Delsarte–Yudin and Cohn–Woo three-point bounds for 22 particles on the sphere S⁹ with the Coulomb repulsion 1/r

N = 22 classical particles lie on the unit sphere in ℝ¹⁰, and r is the chord between two. The energy E sums 1/r over all 231 pairs, and E₀ is its minimum.

Bounds are rounded outwards (lower ones down, upper ones up). The percentages that pairs and triples leave or close come from the printed bounds.

With t = x·y = 1 − r²/2, a pair has f(t) = 1/(2 − 2t)^(1/2). The zonal polynomials of S⁹ are P₁ = t, P₂ = (10t² − 1)/9, P₃ = (4t³ − t)/3, P₄ = (56t⁴ − 24t² + 1)/33, … By the addition theorem, each structure factor S_k = 1 + (1/11) Σ_pairs P_k(t) is a sum of squares. For h = Σ c_k P_k,
E = 242 c₀ − 11 h(1) + Σ_pairs (f − h) + 11 Σ_(k≥1) c_k S_k,
so E₀ ≥ 242 c₀ − 11 h(1) if h ≤ f and c₁, c₂, … ≥ 0.

Where should h touch f? The uniform moments are ⟨t^j⟩ = 0, 1/10, 0, 1/40, … If S₁ to S_m vanished, a particle's 21 partners would have Σ t^j = 22⟨t^j⟩ − 1 = −1, 6/5, −1, −9/20, … up to j = m. Rule m, the Gauss or Radau quadrature for these sums, puts w partners at each root t of a polynomial. As f's derivatives are nonnegative, its Hermite interpolant there is an h ≤ f. Each has c_k ≥ 0, and proves E₀ ≥ 11 Σ w f. The last column is the rule's own 1 + Σ w P_(m+1)(t), which no real configuration can make negative. All entries are calculated from the unrounded t and w.
m | polynomial | t (w) | f(t) | lower bound | S_(m+1)
1 | 21t + 1 | −1/21 (21) | 0.6908 | 159.58 | −1.3
2 | (t + 1)(100t − 1) | −1 (1.2), 0.010 (19.8) | 0.5000, 0.7107 | 161.388 | −0.26
3 | 55t² + 45t − 1 | −0.840 (1.69), 0.022 (19.31) | 0.5213, 0.7149 | 161.543 | 2.2
At m = 4, the rule has a root outside (−1, 1). Rule 3 has S₅ = 0.67, S₆ = 1.0, S₇ = 0.86, S₈ = 1.1, S₉ = 1.0, and nothing negative up to k = 16, so by duality those degrees add nothing.

For an explicit h of degree 3, round the nodes to −0.8, −0.8, 0, 0 (doubled where h is tangent). Calculated unrounded and shown to 5 decimals, f's divided differences are
order 0: 0.52705, 0.52705, 0.70711, 0.70711
order 1: 0.1464, 0.22508, 0.35355
order 2: 0.09834, 0.1606
order 3: 0.07782
h = 0.52705 + 0.1464(t + 0.8) + 0.09834(t + 0.8)² + 0.07782(t + 0.8)²t
= 0.70711 + 0.35355t + 0.22285t² + 0.07782t³
= 0.72939 + 0.37301 P₁ + 0.20057 P₂ + 0.05836 P₃.
Here f − h = (t + 0.8)²t² f⁽⁴⁾(ξ)/24 ≥ 0, h(1) = 1.36133 and E₀ ≥ 161.53.

Could real particles follow rule 3? Call its shells A, B. The polynomials ℓ_a = Σ ℓ_ak P_k that are 1 on shell a and 0 on the others are 0.0251 − 1.1608 P₁, 0.9749 + 1.1608 P₁. Sums of their products would be uniform averages, so a pair in shell c, at t, would carry 22 Σ ℓ_ak ℓ_bk P_k(t)/n_k − ℓ_a(1)δ_bc − ℓ_b(1)δ_ac triangles with the other sides a and b, where n_k = 1, 10 counts harmonics. The table uses the unrounded t and ℓ.
ab on c | Gram determinant | count
AA on A | −2.301 | −0.204
AB on A | −0.381 | 0.893
BB on A | 0.293 | 18.419
AA on B | −0.381 | 0.078
AB on B | 0.293 | 1.61
BB on B | 0.999 | 16.701
The count is negative for AA on A. The count is positive, although a negative determinant forbids the triangle, for AB on A and AA on B. About one particle, each of its B partners would see others at azimuthal cosines −0.841 (×1.61), 0.021 (×16.701), so (from the unrounded values) their structure factors on S⁸ would start 0, 0, 0.06, 2.18, 0.72, 0.92.

For three distinct particles x, y, z let u = x·y, v = x·z, p = y·z − uv and q = (1 − u²)(1 − v²). The zonal polynomials of the azimuths about x become Q₀ = 1, Q₁ = p, Q₂ = (9p² − q)/8, Q₃ = (11p³ − 3pq)/8, Q₄ = (143p⁴ − 66p²q + 3q²)/80, Q₅ = (39p⁵ − 26p³q + 3pq²)/16, … Averaged over triples, M_k[i, j] = 20⟨u^i v^j Q_k⟩ + ⟨u^(i+j) (1 − u²)^k⟩ is positive semidefinite, by the same addition theorem, and the Gram determinant requires q ≥ p². A semidefinite program adds this up to total degree D, and interval arithmetic verifies its bound.
D | moments | nearest shells t (w) with w > 0.06, uncertified | lower bound | seconds
6 | 22 | −1 (0.6), −0.71 (1.2), 0.02 (19.1), 0.32 (0.2) | 161.5813 | 0.3
8 | 40 | −1 (0.4), −0.86 (0.9), −0.12 (4.6), 0.05 (14.9), 0.39 (0.1) | 161.6403 | 0.8
10 | 66 | −1 (0.7), −0.81 (0.5), −0.39 (0.3), −0.03 (14), 0.13 (5.4) | 161.64839 | 1.4
12 | 101 | −1 (1), −0.1 (10), 0.1 (10) | 161.6511434 | 3.7

The best of 1000 numerical descents has, numerically, the same distances around every particle. Its pairs lie at t = −1 (×11), −1/10 (×110), 1/10 (×110), where f = 0.5000, 0.6742, 0.7454. Its verified energy gives 161.6511434 ≤ E₀ ≤ 161.6511441. Random positions average 171.165, so the correlation energy (the amount that the upper bound saves) is 9.514. Pairs alone leave 1.1% of the correlation energy. Triples close 35.4% of that at D = 6, 90.0% at D = 8, 97.5% at D = 10 and over 99.9% at D = 12, leaving under 10⁻⁵%.

At D = 8 the gain over pairs (uncertified) falls to 63% without M₀, 33% without M₁ and 59% without M₂. It stays above 95% without any one of q ≥ p², M₃ and M₄. At D = 12, no pair's slack can exceed the gap, so interval bounds on it show that a ground state has every r in [1.3, 1.39], [1.45, 1.51] or [1.99, 2].